Branching on symmetry in a 2-RDM bound: 8 electrons in 6 orbitals of thionitrous acid with its H–S–N–O dihedral at 180°

Thionitrous acid (HNOS, SMILES SN=O), with its H–S–N–O dihedral at 180°. Bond lengths in Å: S–N 1.68; N–O 1.20. We keep 8 electrons in 6 localized RHF/6-31G* orbitals, and freeze the other 24. Filled in the mean field: 1 = σ(S–N), 2 = sp(N), 3 = π(N–O), 4 = p(S). Empty: 5 = π*(N–O), 6 = σ*(S–N).

H = Σ h_pq E_pq + ½ Σ (pq|rs)(E_pq E_rs − δ_qr E_ps), where E_pq = a_p†a_q + b_p†b_q, and a and b annihilate up and down electrons. Our bounds are for this finite model, defined by these rounded integrals, with h_pq = h_qp, (pq|rs) = (qp|rs) = (rs|pq) and all others zero. Repulsion integrals under 10 were replaced by their mean field. All energies are in millihartree.
h11 = −4161, h22 = −3903, h33 = −3328, h44 = −2715, h55 = −3268, h66 = −3071, h12 = −256, h16 = 492, h26 = 55, h34 = −194, h35 = −482, h45 = −239
(11|11) = 714, (11|22) = 506, (11|33) = 399, (11|44) = 402, (11|55) = 470, (11|66) = 566, (22|22) = 802, (22|33) = 445, (22|44) = 281, (22|55) = 543, (22|66) = 461, (33|33) = 592, (33|44) = 248, (33|55) = 551, (33|66) = 364, (44|44) = 451, (44|55) = 284, (44|66) = 386, (55|55) = 580, (55|66) = 426, (66|66) = 510
(12|12) = 27, (13|13) = 14, (14|14) = 25, (15|15) = 23, (16|16) = 143, (23|23) = 27, (25|25) = 60, (26|26) = 33, (34|34) = 11, (35|35) = 172, (45|45) = 34, (46|46) = 21, (56|56) = 19
(11|12) = 36, (11|16) = −95, (11|26) = −39, (11|34) = 37, (11|35) = 112, (11|45) = 29, (22|12) = 23, (22|16) = −155, (22|26) = 23, (22|34) = 38, (22|35) = 149, (22|45) = 69, (33|16) = −99, (33|26) = 18, (33|34) = −10, (33|35) = −61, (33|45) = 77, (44|16) = 52, (44|26) = −27, (44|35) = 39, (44|45) = −45, (55|12) = 15, (55|16) = −126, (55|34) = 10, (55|35) = 26, (55|45) = 76, (66|12) = 18, (66|16) = −64, (66|26) = −24, (66|34) = 24, (66|35) = 89, (66|45) = 12
(12|16) = −17, (12|26) = −24, (12|35) = 15, (13|14) = 12, (13|15) = 17, (13|25) = 14, (13|56) = −14, (14|15) = 12, (14|25) = 13, (14|46) = 17, (14|56) = −13, (15|23) = 12, (15|25) = 20, (15|36) = −12, (15|56) = −19, (16|34) = −14, (16|35) = −50, (16|45) = −48, (23|25) = 39, (24|25) = 14, (25|56) = −14, (34|35) = 40, (36|56) = 10

We want a narrow window on the energy E of the lowest singlet. Does symmetry help more than further positivity conditions? The variational 2-RDM (two-electron reduced density matrix) lower bound, or bootstrap, is a semidefinite program. Its unknowns are the one- and two-body moments (expectation values), and it minimizes ⟨H⟩ under conditions that the true state meets. The moments that it finds, the minimizer, need not be those of any state. They can be taken real, and averaged over spin rotations and the changes of orbitals' signs that leave H unchanged. We start with the sum rules ⟨N⟩ = 8, ⟨E_pq N⟩ = 8⟨E_pq⟩ and ⟨S²⟩ = 0, and with ⟨O†O⟩ ≥ 0 for every O that removes two electrons (the P condition), adds two (Q) or moves one (G). Our plan from the start is to branch on a symmetry. In the first step we compare that with some cheap conditions, and then we set a target for the gap. At each later step we try further conditions, going on to larger ones, up to a limit, if none gains much. We shortlist them by their results, and from that list keep the cheapest that meets the target, or else the cheapest that gains at least half as much as the best.

For orbital 1, say, α1 = a1†a1, β1 = b1†b1, α1′ = 1 − α1, n1 = E11, m1 = 2 − n1, S1 is its spin, and z1 and s1 project on zero and single occupation. A configuration lists the number of electrons in each orbital. The upper bound comes from a trial state, here the lowest singlet eigenvector, at −16803.600. Its main configurations, with their weights rounded down, are 222200 93.6%, 220220 3.9%, 022202 0.67%, 122111 0.50%, 121211 0.27%, 202220 0.20%. Numbers are computed in floating point unless they are called proved. Proved bounds are rounded outwards. Unproved energies and gains can be off by 1 in their last digit, as we round them so that they add up. Working uses the printed numbers, an expectation value given without working uses the unrounded moments, and a 0 may be a small number rounded.

Step 1. P, Q and G give −16806.763, which leaves a gap of 3.163. We show a few of the moments, rounded, in units of 10⁻⁴. We mostly pick ones that differ a lot from the trial state's, or that a test below depends on.
moment | meaning | trial state | minimizer
n6 | electrons in σ*(S–N) | 264 | 314
m1m3 | holes in σ(S–N) times holes in π(N–O) | 47 | 117
m3n6 | holes in π(N–O) times electrons in σ*(S–N) | 51 | 126
n5n6 | electrons in π*(N–O) times electrons in σ*(S–N) | 112 | 257
S5·S6 | spin correlation of π*(N–O) and σ*(S–N) | −16 | −32
E61² | a pair from σ(S–N) to σ*(S–N) | −1681 | −1797
E51E63 | electrons from σ(S–N) to π*(N–O) and from π(N–O) to σ*(S–N) | 99 | 481
Against the trial state, the minimizer changes the terms of H that move no electrons by +5.12. Among the others, it saves most on moving a pair from σ(S–N) to σ*(S–N) (−1.66), then two electrons from σ(S–N) and π(N–O) to π*(N–O) and σ*(S–N) (−1.59), then a pair from π(N–O) to π*(N–O) (−1.05).
With K = n5 + n6 electrons excited, ⟨K(K − 1)⟩/⟨K⟩ would be 1 for double excitations alone. It is 1.03 in the trial state and 1.21 in the minimizer, whose excitations come in larger bunches.

Erdahl's T2 condition is ⟨O†O + OO†⟩ ≥ 0 for any sum O of products of a creator followed by two annihilators. The three-body terms cancel. Three sets in braces give the orbitals for each of O's three factors. Doublet or quartet limits O to that spin. We can ask that a few orbitals have a positive reduced density matrix, with only the electron numbers and spins that the other orbitals can complete. Its higher moments are new unknowns, shared with any other condition on those orbitals.
A condition's cost is its number of Lagrange multipliers: one for an equation or inequality, and r(r + 1)/2 for each spin block with r rows, which makes 2034 for P, Q and G. Its least eigenvalue is that of its matrix at the current minimizer, in the moments' units, with a row for each distinct product of operators. Its gain is the rise in the bound when we add it and solve again. A density matrix has a row for each allowed state. Higher moments are chosen to make the least eigenvalue as large as possible, even where kept conditions share them.
To search for good orbitals for a type of condition, we estimate the gains of many choices, solve with up to three of the most promising, and list the best. Other candidates may just take the orbitals of a numbered test. In all we solve with 8 conditions, and list 3.
condition | cost | least eigenvalue | gain
T2 on {3,5}†{1,6}{1,6} | 39 | −23 | 0.376
density matrix of {1,3,6} | 91 | −1.9 | 0.383
doublet T2 on {1,2,6}†{1,6}{3,5} | 300 | −24 | 0.392

Now consider symmetry. Every term of H changes the number of electrons in {1,2,6} by an even amount, so an eigenstate can be taken to have a definite parity there, which is that of the number of singly occupied orbitals.
{1,2,6} is even in the trial state, which requires four inequalities. The minimizer does worst on −s1 + s2 + s6 ≥ 0, with ⟨−s1 + s2 + s6⟩ = −92 + 17 + 88 = 13, which passes this test.

We can add the density matrix of such a set with both parities, or branch: solve once with only its even states and once with only its odd ones, and take the lower of the two bounds.
orbitals | both parities | even | odd | gain
{1,2,6} | −16806.402 | −16806.309 | −16542.707 | 0.454
As planned, we branch on {1,2,6}, which gains more than the best of the conditions above, though we put a low cap on their cost. The density matrix with both parities already gives 0.361 of that gain. Adding all of T1 instead, as defined below, would gain 0.910 at a cost of 2695. The odd branch is already above the trial state, so only the even one needs more work, and its gap is 2.709. We set a target of 0.4. From now on, a density matrix keeps only the states that can occur in that branch.

Step 2.
moment | meaning | trial state | minimizer
m2m4 | holes in sp(N) times holes in p(S) | 4 | 55
m2n6 | holes in sp(N) times electrons in σ*(S–N) | 40 | 105
m3n6 | holes in π(N–O) times electrons in σ*(S–N) | 51 | 139
n5n6 | electrons in π*(N–O) times electrons in σ*(S–N) | 112 | 270
E61² | a pair from σ(S–N) to σ*(S–N) | −1681 | −1800
⟨K(K − 1)⟩/⟨K⟩ is 1.24, against 1.03 in the trial state.

T1 is like T2, but for products of three annihilators. The negative eigenvalues of the whole T1 matrix, over spin orbitals, add up to −260 in those units, with most weight on products of the orbitals 355 (17%), 455 (11%), 166 (10%) and 356 (8%). Those of T2 add up to −3194, led by 3†35 (4%), 1†35 (4%), 3†36 (4%) and 5†16 (4%).

To find the numbered tests, we scan thousands of simple inequalities at the minimizer, and pick a few that it breaks, favouring short ones with a large estimated gain.

(1) An orbital that is empty or doubly occupied acts as a spin ½ (Anderson's pseudospin), which adding a pair flips. W = ¼[(n2 − 1)(n4 − 1) + (E24² + E42²)] is a product of the pseudospins of sp(N) and p(S). It is ¼ or −¾ if neither is singly occupied, and otherwise 0. So W ≤ ¼(1 − s4).
⟨¼(1 − s4) − W⟩ = ⟨¼ m2 + ½ z4 − ¼ m2m4 − ½ E42²⟩ = ¼(75) + ½(24) − ¼(55) − ½(48) = −7, which is impossible. The trial state gives 4.2.

(2) X = α1′ + α2′ + β4′ − α6 takes integer values, so X(X − 1) ≥ 0.
⟨½X(X − 1)⟩ = ⟨α6 + α1′α2′ + α1′β4′ − α1′α6 + α2′β4′ − α2′α6 − β4′α6⟩ = 158 + 0 + 15 − 130 + 13 − 27 − 34 = −5, which is impossible. The trial state gives 3.3. Mixing in 5/8.3 ≈ 60% of the trial state would repair it, so alone it can close at most that much of the gap.

Braces limit O to some orbitals. A triangle inequality says that the probabilities of an occupation pattern on three spin orbitals and of its opposite have a nonnegative sum.
We solve with 17 conditions, and list 9.
condition | cost | least eigenvalue | gain
(2) alone | 1 | – | 0.062
(1) for every choice of orbitals | 30 | – | 0.064
T2 on {2,4} | 39 | −3.8 | 0.008
density matrix of {1,3,6} | 80 | −2.4 | 0.372
quartet T1 | 210 | 1.1 | 0.000
quartet T2 on {1,3,5,6} | 300 | −22 | 0.570
doublet T2 on {1,2,6}†{1,6}{3,5} | 300 | −29 | 0.595
T2 on {1,6}†{3,5}{1,2,6} | 378 | −30 | 0.658
all triangle inequalities | 440 | 1.2 | 0.000
We keep the density matrix of {1,3,6}, and the gap falls to 2.337.

Step 3.
moment | meaning | trial state | minimizer
z3 | π(N–O) empty | 400 | 413
m3n5 | holes in π(N–O) times electrons in π*(N–O) | 1668 | 1722
m3n6 | holes in π(N–O) times electrons in σ*(S–N) | 51 | 138
n5n6 | electrons in π*(N–O) times electrons in σ*(S–N) | 112 | 271
E61² | a pair from σ(S–N) to σ*(S–N) | −1681 | −1785
⟨K(K − 1)⟩/⟨K⟩ is 1.23, against 1.03 in the trial state.

The negative eigenvalues of T1 add up to −200, led by 355 (20%), 455 (13%), 255 (11%) and 166 (9%). Those of T2 add up to −2330, led by 3†35 (4%), 3†36 (4%), 5†16 (4%) and 1†35 (3%).

(3) This tests the amplitude for moving two electrons from σ(S–N) and π*(N–O) to π(N–O) and σ*(S–N) with the T2 operators u = b3†a3a5, v = b4†a4a5 and w = b1†a3a6, writing (u,v) for ⟨u†v + vu†⟩.
(u,u) = ⟨α3β3′α5 + α3′β3α5′⟩ = ⟨α3′ − α3′β3′ − α3′α5 + β3′α5⟩ = 437 − 413 − 437 + 424 = 11
(v,v) = ⟨α4β4′α5 + α4′β4α5′⟩ = ⟨α4′ − α4′β4′ − α4′α5 + β4′α5⟩ = 68 − 26 − 67 + 26 = 1
(w,w) = ⟨β1′α3α6 + β1α3′α6′⟩ = ⟨α3′ − β1′α3′ + β1′α6 − α3′α6⟩ = 437 − 32 + 91 − 33 = 463
(u,v) = ⟨−a3†b4†b3a4⟩ = −6
(u,w) = ⟨−a6†b3†b1a5⟩ = −78
(v,w) = 0
For O = 6u + 5v + w, (O,O) = 36(11) + 25(1) + 463 + 60(−6) + 12(−78) + 10(0) = −412, which is impossible. The trial state gives 118.

(4) This tests the amplitude for moving a pair from sp(N) to π*(N–O) with the T1 operators u = a3a5b5, v = a4a5b5, w = a2b2a3 and x = a3a4b4.
(u,u) = ⟨α3α5β5 + α3′α5′β5′⟩ = ⟨α3′ − α3′α5 − α3′β5 + α5β5⟩ = 437 − 437 − 424 + 452 = 28
(v,v) = ⟨α4α5β5 + α4′α5′β5′⟩ = ⟨α4′ − α4′α5 − α4′β5 + α5β5⟩ = 68 − 67 − 26 + 452 = 427
(w,w) = ⟨α2β2α3 + α2′β2′α3′⟩ = ⟨1 − α2′ − β2′ − α3′ + α2′β2′ + α2′α3′ + β2′α3′⟩ = 10000 − 41 − 41 − 437 + 32 + 8 + 7 = 9528
(x,x) = ⟨α3α4β4 + α3′α4′β4′⟩ = ⟨1 − α3′ − α4′ − β4′ + α3′α4′ + α3′β4′ + α4′β4′⟩ = 10000 − 437 − 68 − 68 + 2 + 8 + 26 = 9463
(u,v) = ⟨−a4†a3 + a4†a3α5 + a4†a3β5⟩ = −42 + 42 + 58 = 58
(u,w) = ⟨a5†b5†b2a2⟩ = −432
(u,x) = ⟨a5†b5†b4a4⟩ = −332
(v,w) = 0
(v,x) = ⟨−a5†b5†b4a3⟩ = −231
(w,x) = ⟨a4†b4†b2a2⟩ = 25
For O = 20u − 2v + w + x, (O,O) = 400(28) + 4(427) + 9528 + 9463 − 80(58) + 40(−432) + 40(−332) − 4(0) − 4(−231) + 2(25) = −2327, which is impossible. The trial state gives 3724. So alone it can close at most 2327/6051 ≈ 38% of the gap.

T2′ extends T2 by letting each of its two squares add its own single annihilators, on any of the same orbitals, to O.
We solve with 28 conditions, and list 12. From a long list like this one we also drop some at random, but never the best of all.
condition | cost | least eigenvalue | gain
(4) alone | 1 | – | 0.008
(4) with any coefficients | 10 | −8.9 | 0.024
T2 on {3,5}†{1,6}{1,6} | 39 | −10 | 0.114
T2 on {1,2} | 39 | 0.88 | 0.000
quartet T1 on {1,2,3,4,5} | 55 | 18 | 0.000
quartet T2 on {3,4}†{1,5,6}{3,5,6} | 78 | −7.6 | 0.093
quartet T2 on {1,3,5,6} | 300 | −12 | 0.240
density matrix of {1,3,5,6} | 364 | −2.1 | 1.129
T2 on {1,6}†{3,5}{1,2,6} | 378 | −18 | 0.331
T2 on {1,3,4}†{3,4}{5,6} | 378 | −7.5 | 0.213
T2′ on {3,4,5}†{1,6}{3,4} | 673 | −28 | 0.366
T1 on {1,2,3,4,5} | 875 | −19 | 0.134
We keep the density matrix of {1,3,5,6}, and the gap falls to 1.208.

Step 4.
moment | meaning | trial state | minimizer
z4 | p(S) empty | 15 | 24
m2n6 | holes in sp(N) times electrons in σ*(S–N) | 40 | 88
n5n6 | electrons in π*(N–O) times electrons in σ*(S–N) | 112 | 174
E61² | a pair from σ(S–N) to σ*(S–N) | −1681 | −1741
E54n5 | an electron from p(S) to π*(N–O), times electrons in π*(N–O) | −2 | −29
Against the trial state, the minimizer changes the terms of H that move no electrons by +3.37. Among the others, it saves most on moving a pair from σ(S–N) to σ*(S–N) (−0.86), then an electron from p(S) to π*(N–O) (−0.50), then two electrons from σ(S–N) and sp(N) to π*(N–O) (−0.48).

The negative eigenvalues of T1 add up to −70, led by 355 (25%), 455 (19%), 255 (10%) and 156 (7%). Those of T2 add up to −1139, led by 4†25 (4%), 3†26 (3%), 2†46 (3%) and 2†34 (3%).

(5) This tests the amplitude for moving an electron from π(N–O) to p(S) with the T2 operators u = b4†a4a5, v = b4†a3a4, w = b5†a4a5 and x = b3†a4a5.
(u,u) = ⟨α4β4′α5 + α4′β4α5′⟩ = ⟨α4′ − α4′β4′ − α4′α5 + β4′α5⟩ = 4
(v,v) = ⟨α3α4β4′ + α3′α4′β4⟩ = ⟨β4′ + α3′α4′ − α3′β4′ − α4′β4′⟩ = 32
(w,w) = ⟨α4α5β5′ + α4′α5′β5⟩ = ⟨α5 − α4′α5 + α4′β5 − α5β5⟩ = 27
(x,x) = ⟨β3′α4α5 + β3α4′α5′⟩ = ⟨α4′ − β3′α4′ + β3′α5 − α4′α5⟩ = 410
(u,v) = ⟨a5†a3α4′ − a5†a3β4′⟩ = −7
(u,w) = ⟨b5†b4α4′ − b5†b4α5⟩ = −2
(u,x) = ⟨b4†b3α4′ − b4†b3α5⟩ = −49
(v,w) = ⟨a5†b4†b5a3⟩ = 16
(v,x) = ⟨a5†b4†b3a3⟩ = 29
(w,x) = ⟨b5†b3α4′ − b5†b3α5⟩ = 55
For O = 8u + 2v − 2w + x, (O,O) = 64(4) + 4(32) + 4(27) + 410 + 32(−7) − 32(−2) + 16(−49) − 8(16) + 4(29) − 4(55) = −274, which is impossible. The trial state gives 41.

We solve with 21 conditions, and list 10.
condition | cost | least eigenvalue | gain
quartet T2 on {3,4,5} | 45 | −4.4 | 0.063
T2 on {3,4,5}†{4}{3,5} | 99 | −4.3 | 0.059
quartet T2 on {2,3,4}†{2,5,6}{4,5,6} | 171 | −7.0 | 0.092
quartet T1 | 210 | 4.7 | 0.000
density matrices of {1,2,3}, {1,2,4}, {2,4,5} and {3,4,5} | 289 | −4.2 | 0.311
density matrices of {1,2,3,6} and {2,3,4,5} | 318 | −2.5 | 0.507
T2 on {3,4,5} | 423 | −4.4 | 0.063
T1 on {1,2,3,4,5} | 875 | −9.0 | 0.065
quartet T2 on {1,2,3,4,5} | 1275 | −11 | 0.326
quartet T2 on {2,3,4,5}†{1,3,4,5,6}{2,3,4,5,6} | 1830 | −12 | 0.452
We keep the density matrices of {1,2,3}, {1,2,4}, {2,4,5} and {3,4,5}, and the gap falls to 0.897.

Step 5.
moment | meaning | trial state | minimizer
n6 | electrons in σ*(S–N) | 264 | 288
m4n5 | holes in p(S) times electrons in π*(N–O) | 128 | 163
n5n6 | electrons in π*(N–O) times electrons in σ*(S–N) | 112 | 148
E61 | an electron from σ(S–N) to σ*(S–N) | 233 | 239
E61² | a pair from σ(S–N) to σ*(S–N) | −1681 | −1732

The negative eigenvalues of T1 add up to −25, led by 166 (20%), 466 (18%), 455 (16%) and 456 (12%). Those of T2 add up to −628, led by 2†46 (3%), 3†36 (3%), 3†26 (3%) and 5†56 (3%).

We solve with 9 conditions, and list 6.
condition | cost | least eigenvalue | gain
density matrix of {1,2,5,6} | 159 | −0.93 | 0.186
quartet T1 | 210 | 3.7 | 0.000
density matrices of {1,2,3,6} and {1,2,5,6} | 318 | −0.93 | 0.222
T2 on {1,2,5} | 423 | −0.44 | 0.001
all of T1 | 2695 | −6.3 | 0.083
quartet T2 | 4095 | −8.6 | 0.440
We keep the density matrices of {1,2,3,6} and {1,2,5,6}, and the gap falls to 0.675.

Step 6.
moment | meaning | trial state | minimizer
m4 | holes in p(S) | 100 | 114
n6 | electrons in σ*(S–N) | 264 | 282
m4n5 | holes in p(S) times electrons in π*(N–O) | 128 | 151
E61 | an electron from σ(S–N) to σ*(S–N) | 233 | 238
E61² | a pair from σ(S–N) to σ*(S–N) | −1681 | −1724

The negative eigenvalues of T1 add up to −21, led by 466 (23%), 166 (20%), 456 (12%) and 156 (11%). Those of T2 add up to −400, led by 1†46 (4%), 4†35 (3%), 2†46 (3%) and 3†36 (3%).

We solve with 5 conditions, and list 4.
condition | cost | least eigenvalue | gain
quartet T1 | 210 | 1.6 | 0.000
density matrices of {1,3,4}, {1,4,5}, {1,4,6} and {2,3,4} | 320 | 0.03 | 0.010
density matrix of {1,2,3,5} | 364 | −0.05 | 0.082
quartet T2 | 4095 | −5.1 | 0.264
We keep quartet T2, and the gap falls to 0.411.

We stop here, at our limit of six steps.

The bound falls short of the target. Without branching, the same additions and the density matrix of {1,2,6} with both parities would leave 0.445. For comparison, the even branch would leave 1.956 with all of T1 at a cost of 2695, or 0.098 with all of T2′ at a cost of 30201.

For the conditions that we kept, the Lagrange multipliers write H as a constant plus terms with nonnegative expectation values (a sum-of-squares certificate, too long to print). Rounding them and the trial state, checking in exact arithmetic and rounding the result outwards proves that the odd branch is at least −16542.707, and that −16804.011 ≤ E ≤ −16803.599.
Evaluating the certificate in the trial state shows where the remaining gap is, rounded so as to add up: 0.019 in P, 0.049 in Q, 0.242 in G, 0.016 in the density matrix of {1,3,5,6}, 0.001 in the density matrices of {1,2,3}, {1,2,4}, {2,4,5} and {3,4,5}, 0.010 in the density matrices of {1,2,3,6} and {1,2,5,6} and 0.074 in quartet T2. The other conditions have under 0.001 each.